An exotic atom with one τ⁻, two K⁻ and one π⁻ around a charge 8

One τ⁻, two K⁻ and one π⁻, with masses rounded to 13, 7/2 and 1, move in the continuum around a fixed point charge, with Coulomb forces alone: H = Σ (pᵢ²/(2mᵢ) − 8/rᵢ) + Σ 1/rᵢⱼ. The K⁻ are bosons. Bound the lowest energy E.

Final and intermediate bounds are rounded outwards (lower ones down, upper ones up). Gaps come from the printed bounds.

1. No repulsion. The 1s orbitals have exponents 104, 28 and 8 and energies −416, −112 and −32, so E ≥ −416 − 2·112 − 32 = −672.

2. Pair projections. By Cauchy–Schwarz, 1/rᵢⱼ is at least 1/⟨rᵢⱼ⟩ times the projector on both being in 1s. For 1s exponents a and b, ⟨r⟩ = 3/(2a) + 3/(2b) − (3a² + 7ab + 3b²)/(2(a + b)³). With lengths in units of 1/8:
τ⁻K⁻: ⟨r⟩ = 3/26 + 3/7 − (3·13² + 7·13·(7/2) + 3·(7/2)²)/(2·(33/2)³) ≤ 0.4480, and 8/0.4480 ≥ 17.85
τ⁻π⁻: ⟨r⟩ = 3/26 + 3/2 − (3·13² + 7·13 + 3·1²)/(2·14³) ≤ 1.506, and 8/1.506 ≥ 5.31
K⁻K⁻: ⟨r⟩ = 35/(16·(7/2)) = 0.625, and 8/0.625 = 12.8
K⁻π⁻: ⟨r⟩ = 3/7 + 3/2 − (3·(7/2)² + 7·(7/2) + 3·1²)/(2·(9/2)³) ≤ 1.577, and 8/1.577 ≥ 5.07
Leaving 1s costs at least 312 for τ⁻, 84 for K⁻ and 24 for π⁻. The projectors commute, so it's enough to list the extra energy by how many of each species stay in 1s:
(1, 2, 1): 2·17.85 + 5.31 + 12.8 + 2·5.07 = 63.95
(1, 2, 0): 24 + 2·17.85 + 12.8 = 72.5
(1, 1, 1): 84 + 17.85 + 5.31 + 5.07 = 112.23
(0, 2, 1): 312 + 12.8 + 2·5.07 = 334.94
In all other cases the excitations alone cost more than the first row. The least is at (1, 2, 1), so E ≥ −672 + 63.95 ≥ −608.1.

3. A trial state. The orbital e^(−ar) has ⟨p²⟩ = a² and ⟨1/r⟩ = a, and repels e^(−br) by ab(a² + 3ab + b²)/(a + b)³. Use e^(−103r) for τ⁻, e^(−24r) for K⁻ and e^(−5r) for π⁻.
τ⁻: 103²/26 − 8·103 ≤ −415.9
K⁻: 24²/7 − 8·24 ≤ −109.7
π⁻: 5²/2 − 8·5 = −27.5
τ⁻K⁻: ⟨1/r⟩ = 103·24·(103² + 3·103·24 + 24²)/127³ ≤ 22.45
τ⁻π⁻: ⟨1/r⟩ = 103·5·(103² + 3·103·5 + 5²)/108³ ≤ 4.98
K⁻K⁻: ⟨1/r⟩ = 5·24/8 = 15
K⁻π⁻: ⟨1/r⟩ = 24·5·(24² + 3·24·5 + 5²)/29³ ≤ 4.73
E ≤ −415.9 − 2·109.7 − 27.5 + 2·22.45 + 4.98 + 15 + 2·4.73 ≤ −588.4.

Result: −608.1 ≤ E ≤ −588.4. The gap is 23.6% of the trial energy's rise above step 1, 83.6. The trial orbitals correspond to charges of about 7.92 for τ⁻, 6.86 for K⁻ and 5.00 for π⁻.

Second case. One τ⁻, two K⁻ and one π⁻, with masses rounded to 13, 7/2 and 1, move in the continuum around a fixed point charge, with Coulomb forces alone: H = Σ (pᵢ²/(2mᵢ) − 10/rᵢ) + Σ 1/rᵢⱼ.

1. No repulsion. The 1s orbitals have exponents 130, 35 and 10 and energies −650, −175 and −50, so E ≥ −650 − 2·175 − 50 = −1050.

2. Pair projections. With lengths in units of 1/10:
τ⁻K⁻: ⟨r⟩ = 3/26 + 3/7 − (3·13² + 7·13·(7/2) + 3·(7/2)²)/(2·(33/2)³) ≤ 0.4480, and 10/0.4480 ≥ 22.32
τ⁻π⁻: ⟨r⟩ = 3/26 + 3/2 − (3·13² + 7·13 + 3·1²)/(2·14³) ≤ 1.506, and 10/1.506 ≥ 6.64
K⁻K⁻: ⟨r⟩ = 35/(16·(7/2)) = 0.625, and 10/0.625 = 16
K⁻π⁻: ⟨r⟩ = 3/7 + 3/2 − (3·(7/2)² + 7·(7/2) + 3·1²)/(2·(9/2)³) ≤ 1.577, and 10/1.577 ≥ 6.34
Leaving 1s costs at least 487.5 for τ⁻, 131.2 for K⁻ and 37.5 for π⁻.
(1, 2, 1): 2·22.32 + 6.64 + 16 + 2·6.34 = 79.96
(1, 2, 0): 37.5 + 2·22.32 + 16 = 98.14
(1, 1, 1): 131.2 + 22.32 + 6.64 + 6.34 = 166.5
(0, 2, 1): 487.5 + 16 + 2·6.34 = 516.18
In all other cases the excitations alone cost more than the first row. The least is at (1, 2, 1), so E ≥ −1050 + 79.96 ≥ −970.1.

3. A trial state. Use e^(−130r) for τ⁻, e^(−31r) for K⁻ and e^(−7r) for π⁻.
τ⁻: 130²/26 − 10·130 = −650
K⁻: 31²/7 − 10·31 ≤ −172.7
π⁻: 7²/2 − 10·7 = −45.5
τ⁻K⁻: ⟨1/r⟩ = 130·31·(130² + 3·130·31 + 31²)/161³ ≤ 28.93
τ⁻π⁻: ⟨1/r⟩ = 130·7·(130² + 3·130·7 + 7²)/137³ ≤ 6.97
K⁻K⁻: ⟨1/r⟩ = 5·31/8 ≤ 19.38
K⁻π⁻: ⟨1/r⟩ = 31·7·(31² + 3·31·7 + 7²)/38³ ≤ 6.57
E ≤ −650 − 2·172.7 − 45.5 + 2·28.93 + 6.97 + 19.38 + 2·6.57 ≤ −943.5.

Result: −970.1 ≤ E ≤ −943.5. The gap is 25.0% of the trial energy's rise above step 1, 106.5. The trial orbitals correspond to charges of about 10.0 for τ⁻, 8.86 for K⁻ and 7.00 for π⁻.

Third case. One τ⁻, two K⁻ and one π⁻, with masses rounded to 13, 7/2 and 1, move in the continuum around a fixed point charge, with Coulomb forces alone: H = Σ (pᵢ²/(2mᵢ) − 12/rᵢ) + Σ 1/rᵢⱼ.

1. No repulsion. The 1s orbitals have exponents 156, 42 and 12 and energies −936, −252 and −72, so E ≥ −936 − 2·252 − 72 = −1512.

2. Pair projections. With lengths in units of 1/12:
τ⁻K⁻: ⟨r⟩ = 3/26 + 3/7 − (3·13² + 7·13·(7/2) + 3·(7/2)²)/(2·(33/2)³) ≤ 0.4480, and 12/0.4480 ≥ 26.78
τ⁻π⁻: ⟨r⟩ = 3/26 + 3/2 − (3·13² + 7·13 + 3·1²)/(2·14³) ≤ 1.506, and 12/1.506 ≥ 7.96
K⁻K⁻: ⟨r⟩ = 35/(16·(7/2)) = 0.625, and 12/0.625 = 19.2
K⁻π⁻: ⟨r⟩ = 3/7 + 3/2 − (3·(7/2)² + 7·(7/2) + 3·1²)/(2·(9/2)³) ≤ 1.577, and 12/1.577 ≥ 7.60
Leaving 1s costs at least 702 for τ⁻, 189 for K⁻ and 54 for π⁻.
(1, 2, 1): 2·26.78 + 7.96 + 19.2 + 2·7.60 = 95.92
(1, 2, 0): 54 + 2·26.78 + 19.2 = 126.76
(1, 1, 1): 189 + 26.78 + 7.96 + 7.60 = 231.34
(0, 2, 1): 702 + 19.2 + 2·7.60 = 736.4
In all other cases the excitations alone cost more than the first row. The least is at (1, 2, 1), so E ≥ −1512 + 95.92 ≥ −1416.1.

3. A trial state. Use e^(−155r) for τ⁻, e^(−38r) for K⁻ and e^(−9r) for π⁻.
τ⁻: 155²/26 − 12·155 ≤ −935.9
K⁻: 38²/7 − 12·38 ≤ −249.7
π⁻: 9²/2 − 12·9 = −67.5
τ⁻K⁻: ⟨1/r⟩ = 155·38·(155² + 3·155·38 + 38²)/193³ ≤ 35.35
τ⁻π⁻: ⟨1/r⟩ = 155·9·(155² + 3·155·9 + 9²)/164³ ≤ 8.95
K⁻K⁻: ⟨1/r⟩ = 5·38/8 = 23.75
K⁻π⁻: ⟨1/r⟩ = 38·9·(38² + 3·38·9 + 9²)/47³ ≤ 8.41
E ≤ −935.9 − 2·249.7 − 67.5 + 2·35.35 + 8.95 + 23.75 + 2·8.41 ≤ −1382.5.

Result: −1416.1 ≤ E ≤ −1382.5. The gap is 25.9% of the trial energy's rise above step 1, 129.5. The trial orbitals correspond to charges of about 11.9 for τ⁻, 10.9 for K⁻ and 9.00 for π⁻.